Weighted Anderson clusters for the spin-(3/2, ½) Heisenberg ladder with staggered dimerization

Each cell n ∈ ℤ has spins aₙ and bₙ of lengths 3/2 and ½ (ħ = 1), and

H = Σₙ [bₙ·aₙ₊₁ − 1.5 aₙ·bₙ₊₁ + 0.5 aₙ·bₙ].

Bound the ground-state energy per cell, e, by sharing each coupling among its copies in a finite cluster, equally and then optimally.

Gaps come from the printed, rounded bounds.

If the translates of K add up to H, then e is at least K's lowest level. All bounds are verified and rounded outwards. On the consecutive sites a₁, b₁, a₂, b₂ (written a₁…b₂), equal shares give

K = b₁·a₂ − (3/2) a₁·b₂ + (1/4) (a₁·b₁ + a₂·b₂).

For total spin 1, with a₁ + b₁ and a₁ + b₁ + a₂ of lengths (1, ½), (2, ½), (1, 3/2) or (2, 3/2), the matrix is [[35/48, 3√15/16, 17√5/24, √15/8], [3√15/16, −25/16, −√3/8, 11/8], [17√5/24, −√3/8, 1/3, √3/4], [√15/8, 11/8, √3/4, 1/2]]. The sectors of K begin at −√15/4 ≈ −0.968 for total spin 0 (2 multiplets), −2.4892 for 1 (4), −2.448 for 2 (4), −2.331 for 3 (3) and 0 for 4 (1). The lowest is a root of 256λ⁴ − 1808λ² − 100λ + 1125. So e ≥ −2.490.

The lowest multiplet has ⟨a₁·b₁⟩ = 0.46 and ⟨a₂·b₂⟩ = −1.01. To first order, moving part of a positive coupling to a copy with a higher mean raises the level. Optimizing and rounding gives

K = b₁·a₂ − 1.5 a₁·b₂ + 0.32 a₁·b₁ + 0.18 a₂·b₂.

The sectors of K begin at −√15/4 ≈ −0.968 for total spin 0, −2.389 for 1, −2.4213 for 2, −2.417 for 3 and 0 for 4. So e ≥ −2.422. This cluster's −2.421 in the table below uses the shares before rounding.

Matrix-product states of bond dimension χ give e ≤ −2.101 (χ = 2), −2.140 (χ = 4), −2.170 (χ = 8), −2.184 (χ = 16), −2.190 (χ = 32) and −2.192 (χ = 48). For 7 of the 11 clusters tried, picked by their results, the table has the lower bound with equal shares, that level's total spin, and the bound with optimized shares. A gap is the distance to −2.192 as a fraction of |e| ≈ 2.192.

cluster | spins | states | equal shares | total spin | gap | optimized | gap | time
a₁…b₂ | 4 | 64 | −2.490 | 1 | 14% | −2.421 | 10% | 0.01 s
a₁…a₃ | 5 | 256 | −2.397 | ½ | 9.4% | −2.379 | 8.5% | 0.04 s
a₁…b₃ | 6 | 512 | −2.412 | 2 | 10% | −2.334 | 6.5% | 0.08 s
a₁…a₄ | 7 | 2048 | −2.383 | ½ | 8.7% | −2.333 | 6.4% | 0.2 s
b₁…a₅ | 8 | 4096 | −2.391 | 0 | 9.1% | −2.332 | 6.4% | 0.4 s
b₁…b₅ | 9 | 8192 | −2.351 | ½ | 7.3% | −2.308 | 5.3% | 1 s
a₁…a₅ | 9 | 16384 | −2.296 | 3/2 | 4.7% | −2.272 | 3.6% | 2 s

So −2.272 ≤ e ≤ −2.192. The lower bound comes from the row a₁…a₅, by a separate certificate that is not printed. The cluster b₁…b₅, which cuts a₀·b₁, a₁·b₂, a₁·b₁ on the left and b₅·a₆, a₅·b₆ on the right, leaves an optimized gap of 0.116, which is 1.5 times the 0.080 of a₁…a₅, which cuts b₀·a₁, a₀·b₁ on the left and a₄·b₅, a₅·b₆, a₅·b₅ on the right. On a₁…a₄ optimizing gains 0.050. With the rest kept equal, reweighting bₙ·aₙ₊₁ alone recovers 6% of the unrounded gain; aₙ·bₙ₊₁ alone, 0.6%; aₙ·bₙ alone, 93% (separate gains need not add up).

On a₁…a₅, the rounded shares below, listed from left to right, prove e ≥ −2.273. This cluster's −2.272 in the table above uses the shares before rounding. At the optimum, some state of the lowest level gives all copies of a term one mean. The means are uncertified.

term | copies' means at equal shares | new shares | common mean at the optimum | trial state
bₙ·aₙ₊₁ | −1.13, −1.09, −1.19, −1.12 | 0.12, 0.44, 0.15, 0.29 | −1.129 | −1.099
aₙ·bₙ₊₁ | 0.71, 0.71, 0.70 | −0.45, −0.42, −0.63 | 0.694 | 0.676
aₙ·bₙ | −0.28, −0.22, 0.05, −0.38 | 0.05, 0.15, 0.19, 0.11 | −0.202 | −0.158

Periodic rings have the uncertified energies per cell −2.3312 for 4 cells (below [−2.272, −2.192]) and −2.1592 for 5 (above).

With coupling J on aₙ·bₙ, the cluster a₁…b₂ has these rounded best shares. The upper bounds use χ ≤ 16.

J | equal-share bound | shares of aₙ·bₙ | e ≥ | e ≤
0.25 | −2.427 | 0.16, 0.09 | −2.388 | −2.155
0.75 | −2.565 | 0.5, 0.25 | −2.489 | −2.240
1 | −2.655 | 0.68, 0.32 | −2.588 | −2.330
1.5 | −2.902 | 0.875, 0.625 | −2.883 | −2.635